Ground state of 23 particles with the logarithmic repulsion −ln r in a 2D harmonic trap

23 identical classical particles move in 2 dimensions, each with the energy U = ρ²/2 at distance ρ from the centre. Each of the 253 pairs adds v = −ln r, with r the straight-line distance. Enclose the lowest energy E₀ over all configurations.

Bounds are rounded outwards (lower ones down, upper ones up). Gaps come from the printed bounds.

The tangent in r² at r = 4.8 gives v ≥ −1.0687 − 0.021702r² (rounded outwards). As Σ_pairs r² ≤ 23 Σρ², each particle is left with U − 0.499146ρ² ≥ 0, and E₀ ≥ −270.4. A regular 23-gon at ρ = 3.32 has the distances 0.904, 1.791, 2.645, 3.45, 4.19, 4.853, 5.425, 5.896, 6.257, 6.501, 6.625. Unrounded, they give v = 0.10076, −0.58303, −0.97282, −1.2384, −1.4328, −1.5795, −1.6910, −1.7742, −1.8336, −1.8720, −1.8908, with U = 5.5112, so E₀ ≤ −212.8.

The best of 600 numerical descents (2 mirror lines), with its particles grouped by ρ, and with distances and energies from the unrounded positions:
particles | ρ | azimuths φ (°) | nearest r | ΣU | Σv within
1 | 0 | – | 2.121 | 0 | 0
8 | 2.122 | 19 64 109 154 199 244 289 334 | 1.62 to 1.63 | 18.01704 | −29.38808
14 | 3.91 to 3.97 | 0 26 51 77 103 129 154 180 206 231 257 283 309 334 | 1.74 to 1.75 | 108.48296 | −143.17668
Pairs between rows add −6.02009 (1 with 2), −19.18430 (1 with 3), −153.47866 (2 with 3). The total, verified and rounded up, gives E₀ ≤ −224.7478.

Let K(x, x′) = Σ_m K_m(ρ, ρ′) cos m(φ − φ′). If each K_m is a positive semidefinite form in a few functions of ρ, then Σ_ij K, with i = j included, is a sum of squares. Subtracting it and sharing the one-body terms among the pairs gives E₀ ≥ 253 min [v − 2K(x, x′) + W(x) + W(x′)] with W = [U − K(x, x)]/22. With functions adapted to the trial configuration above, a semidefinite program picks K at sampled positions, and the minimum is then bounded rigorously on small cells, and far out by the growth of U. Its dual, the relaxed optimum, is a pair distribution that no configuration need have. The table gives its (uncertified) particle count and mean ρ in zones cut midway between the rows above. Gaps are relative to 23a|v′(a)| = 23.0, with a = 1.74 the median nearest distance.
functions for m = 0, 1, … | relaxed optimum | lower bound | gap | seconds
3 2 1 1 1 | 1.12 at 0.26, 8.82 at 2.2, 13.06 at 3.98 | −232.94 | 36% | 5.7
4 3 2 2 2 1 1 | 0.08 at 0.75, 6.75 at 1.68, 16.17 at 3.75 | −226.96 | 9.6% | 4.6
6 4 4 3 3 3 2 2 1 1 1 | 1.14 at 0.35, 7.77 at 2.15, 14.09 at 3.9 | −225.023 | 1.2% | 7.0
8 6 6 5 5 4 4 4 3 3 2 2 2 1 1 1 | 1.58 at 0.65, 7.66 at 2.21, 13.76 at 3.95 | −224.8049 | 0.25% | 8.7
10 9 8 8 7 7 6 6 5 5 5 4 4 3 3 2 2 2 2 1 1 1 | 1.77 at 0.69, 7.62 at 2.25, 13.61 at 3.96 | −224.7798 | 0.14% | 25

A harmonic costs nothing on a thin ring where its own sum vanishes. On the trial's largest row, the unrounded angles give Σ_ij cos m(φ − φ′) = 0, 8×10⁻⁶, 0, 6×10⁻⁹, 0, 0.01, 0, 0.02, 0, 2×10⁻⁷, 0, 0.0002, 0, 195.89 for m = 1 to 14. Of the best kernel's gap of 0.0320 (with shares from unrounded values), 16% is the trial's Σ_ij K, led by m = 0 (13%). Passing from sampled positions to whole cells loses 69%, and the rest is pairs above the minimum.

The number n of particles with ρ < 1.0625 is 1 in the trial and 1.77 in the best kernel's relaxed optimum. Once n is fixed, pairs with two, one or no particles there can have separate minima. For n = 1 a new kernel gives 22 × (−0.8886374) + 231 × (−0.8884301) ≥ −224.7774. One more kernel is made for n = 0 and one for n = 2 to 23 together (55 s in all), and each n takes the best bound from any kernel, the earlier ones included:
n | E, at least
0 | −224.7310
1 | −224.7774
2 | −224.7786
3 | −224.7477
4 to 23 | −224.7085
Bounds above −224.7478 rule out all but n = 1 and 2 for a ground state. In all, −224.7786 ≤ E₀ ≤ −224.7478, a gap of 0.13% against the tangent's 198%.